Beyond T2 with three-electron density matrices: the methaniminium ion (H₂CNH₂⁺) with C–N at 2.2 Å, (8e, 8o)

The model geometry is planar C2v, with these bond lengths in Å: C–N 1.28; C–H1, C–H2 1.09; N–H3, N–H4 1.02. Angles: H1–C–N 120°, H3–N–C 122°. From there C–N is set to 2.2 Å, the pieces moving rigidly. H is the Coulomb Hamiltonian of 8 electrons in the 8 natural orbitals of a ¹A₁ CASSCF/cc-pVDZ solution, with 4 inner orbitals (3 a₁, 1 b₂) kept full. This finite model is defined by its integrals in double precision, and its lower bounds say nothing about the continuum.

Orbitals (C2v labels; main atomic weights):
1 (a₁): σ(C–H); C 2s 54%, H1/H2 1s 38%
2 (b₂): σ(C–H); C 2p 59%, H1/H2 1s 40%
3 (a₁): σ(C–N); N 2p 56%, C 2p 24%
4 (b₁): π(C–N); N 2p 59%, C 2p 41%
5 (b₁): π*(C–N); C 2p 59%, N 2p 41%
6 (a₁): σ*(C–N); C 2p 51%, N 2p 23%
7 (b₂): σ*(C–H); H1/H2 1s 58%, C 2p 38%
8 (a₁): σ*(C–H); H1/H2 1s 55%, C 2s 26%

The determinant Φ with occupations |22220000⟩ lies at −94.0279 hartree. E is H's lowest singlet eigenvalue, in millihartree (mEh) from there, and −E will be called the correlation energy. How much of the gap that the two-electron conditions leave do the four three-electron conditions close, and which of them matter?

Energy bounds are rounded outwards (lower ones down, upper ones up). The gaps and percentages that follow come from the printed numbers, except the last sentence's shares, which are rounded to add up to 100%.

⟨H⟩ is linear in the one- and two-electron density matrices (the moments), so its minimum under conditions that every state obeys is a lower bound, here certified in interval arithmetic. The minimizing moments are called the optimum. With annihilators a, occupations n = a†a and their total N, ⟨B†B⟩ ≥ 0 for any linear combination B of monomials aa (D), a†a† (Q) or a†a (G). For aaa (T1) or a†aa (T2), the three-electron terms cancel in ⟨B†B + BB†⟩ ≥ 0. The moments are spin-invariant, and obey the sum rules ⟨X(N − 8)⟩ = ⟨XS_z⟩ = 0 for X = 1 or a†a.

Full CI (492 ¹A₁ functions) gives a state Ψ with the leading weights |22220000⟩ 0.680, |22202000⟩ 0.206, |22111100⟩ 0.043, |22020200⟩ 0.026, |22002200⟩ 0.013, |11220011⟩ 0.0040. Ψ proves E ≤ −240.3680 and is numerically exact, so a lower bound's gap to that is its own slack. With two-electron moments alone:
conditions | E ≥ | gap | gap over −E | seconds
DQG | −270.6 | 30.232 | 13% | 0.2
DQG+T1 | −254.80 | 14.432 | 6.0% | 0.4
DQG+T1+T2 | −243.69 | 3.322 | 1.4% | 2.7

T1 and T2 each ask only that a sum of two squares be positive. With three-electron moments as further unknowns, each square can be held positive alone: ⟨B†B⟩ ≥ 0 for B of type aaa (D3) and a†a†a† (Q3), which add up to T1, and a†aa (E3) and a†a†a (F3), which add up to T2. The sum rules, now also with X = a†a†aa, tie the 56 electron triples to the 28 pairs. The unknowns grow from 352 to 4,488, and the new conditions are matrices of these sizes, by spatial symmetry.
operators | a₁ | a₂ | b₁ | b₂
D3, Q3, spin 1/2 | 52 | 32 | 42 | 42
D3, Q3, spin 3/2 | 12 | 16 | 14 | 14
E3, F3, spin 1/2 | 160 | 96 | 128 | 128
E3, F3, spin 3/2 | 64 | 48 | 56 | 56

Each line below adds some of them to DQG+T1+T2. An eigenvalue is the least value of a condition's mean square over B with coefficients of norm 1, and the last column has those below −10⁻⁵ of the conditions left out, at the optimum found. That optimum is uncertified. Its three-electron moments do not enter ⟨H⟩ and need not be unique, so one violated inequality can sometimes be mended at no cost, even where the whole condition cannot.
added | E ≥ | gap over −E | share of the DQG+T1+T2 gap closed | seconds | eigenvalues
D3 and Q3 | −243.66 | 1.4% | 0.9% | 72 | E3 −0.017, F3 −0.017
E3 | −241.286 | 0.38% | 72% | 77 | D3 −0.00001, Q3 −0.0014, F3 −0.0030
F3 | −240.976 | 0.25% | 82% | 80 | D3 −0.0017, Q3 −0.00013, E3 −0.0023
E3 and F3 | −240.5629 | 0.081% | 94% | 91 | D3 −0.00003, Q3 −0.00009
all four | −240.5231 | 0.065% | 95% | 87 | –

With D3 and Q3, the optimum violates E3, for example on orbitals 3 [σ(C–N)], 4 [π(C–N)], 5 [π*(C–N)] and 6 [σ*(C–N)]. Take B₁ = a†₆↓a₄↓a₄↑ and B₂ = a†₃↓a₅↑a₄↓.
rounded mean of | Ψ | optimum
B₁†B₁ = n₄↑n₄↓(1−n₆↓) = n₄↑n₄↓ − n₄↑n₄↓n₆↓ | 0.6925 | 0.6871
B₂†B₂ = (1−n₃↓)n₄↓n₅↑ | 0.0119 | 0.0126
B₁†B₂ = −n₄↓a†₃↓a†₄↑a₆↓a₅↑ | 0.0898 | 0.0977
In the last column the cross term's size exceeds the Cauchy–Schwarz limit √(0.6871×0.0126) = 0.0930. For B = B₁ − 6B₂, ⟨B†B⟩ = 0.6871 + 36×0.0126 − 12×0.0977 = −0.0317, against 0.0433 in Ψ. T2 lets this pass, because the optimum's ⟨BB†⟩ is about 0.44, which makes up for it. Imposing this 2×2 block alone gains next to nothing.

With E3, the optimum violates F3, for example on orbitals 1, 2 [σ(C–H)] and 7 [σ*(C–H)]. Take B₁ = a†₁↑a†₇↑a₇↓ and B₂ = a†₁↑a†₂↑a₂↓.
rounded mean of | Ψ | optimum
B₁†B₁ = (1−n₁↑)(1−n₇↑)n₇↓ = n₇↓ − n₁↑n₇↓ − n₇↑n₇↓ + n₁↑n₇↑n₇↓ | 0.00249 | 0.00255
B₂†B₂ = (1−n₁↑)(1−n₂↑)n₂↓ | 0.00023 | 0.00006
B₁†B₂ = (1−n₁↑)a†₂↑a†₇↓a₇↑a₂↓ | −0.00071 | −0.00075
In the last column the cross term's size exceeds the Cauchy–Schwarz limit √(0.00255×0.00006) = 0.00039. For B = B₁ + 3B₂, ⟨B†B⟩ = 0.00255 + 9×0.00006 − 6×0.00075 = −0.00141, against 0.00030 in Ψ. T2 lets this pass, because the optimum's ⟨BB†⟩ is about 0.015, which makes up for it. Imposing this 2×2 block alone gives E ≥ −241.283, closing 0.3% of the gap of that rung.

With F3, the optimum violates E3, for example on orbitals 5 [π*(C–N)], 6 [σ*(C–N)] and 7, 8 [σ*(C–H)]. Take B₁ = a†₇↓a₇↑a₆↑, B₂ = a†₅↓a₈↑a₅↑ and B₃ = a†₇↓a₈↑a₇↑.
rounded mean of | Ψ | optimum
B₁†B₁ = n₆↑n₇↑(1−n₇↓) = n₆↑n₇↑ − n₆↑n₇↑n₇↓ | 0.00058 | 0.00069
B₂†B₂ = n₅↑(1−n₅↓)n₈↑ | 0.00028 | 0.00020
B₃†B₃ = n₇↑(1−n₇↓)n₈↑ | 0.00016 | 0.00006
B₁†B₂ = a†₆↑a†₇↑a₇↓a†₅↓a₈↑a₅↑ = a†₅↓a†₆↑a†₇↑a₈↑a₇↓a₅↑ | −0.00002 | −0.00038
B₁†B₃ = −n₇↑(1−n₇↓)a†₆↑a₈↑ | 0.00007 | 0.00025
B₂†B₃ = n₈↑a†₅↑a†₇↓a₇↑a₅↓ | −0.00001 | 0.00011
For B = B₁ + B₂ − B₃, the last column gives ⟨B†B⟩ = 0.00069 + 0.00020 + 0.00006 − 2×0.00038 − 2×0.00025 − 2×0.00011 = −0.00053, against 0.00086 in Ψ. T2 lets this pass, because the optimum's ⟨BB†⟩ is about 0.036, which makes up for it. Imposing this 3×3 block alone gains next to nothing.

The optima can be compared with Ψ. In this selection, n with no arrow counts both spins, and S is an orbital's spin.
rounded mean of | Ψ | all four | DQG+T1+T2 | DQG
n₁ | 1.979 | 1.979 | 1.978 | 1.966
n₂ | 1.975 | 1.974 | 1.974 | 1.967
n₃ | 1.869 | 1.869 | 1.844 | 1.841
n₄ | 1.494 | 1.494 | 1.517 | 1.527
n₅ | 0.505 | 0.505 | 0.482 | 0.461
n₆ | 0.137 | 0.138 | 0.164 | 0.181
n₇ | 0.021 | 0.021 | 0.021 | 0.027
n₈ | 0.020 | 0.020 | 0.020 | 0.028
a†₅↑a†₅↓a₄↓a₄↑ | −0.400 | −0.399 | −0.380 | −0.384
a†₆↑a†₆↓a₃↓a₃↑ | −0.189 | −0.189 | −0.195 | −0.220
a†₇↑a†₇↓a₂↓a₂↑ | −0.065 | −0.065 | −0.065 | −0.074
S₃·S₄ | −0.033 | −0.033 | −0.036 | −0.038
S₅·S₆ | −0.033 | −0.033 | −0.036 | −0.029

So −240.5231 ≤ E ≤ −240.3680. The three-electron conditions divide the gap by about 3.322/0.1551 = 21, for 32 times the run time. What is left is the sum of the certificate's squares in Ψ. In the one found, before rounding, E3 holds 51%, F3 holds 45%, Q3 holds 3% and the others 1%.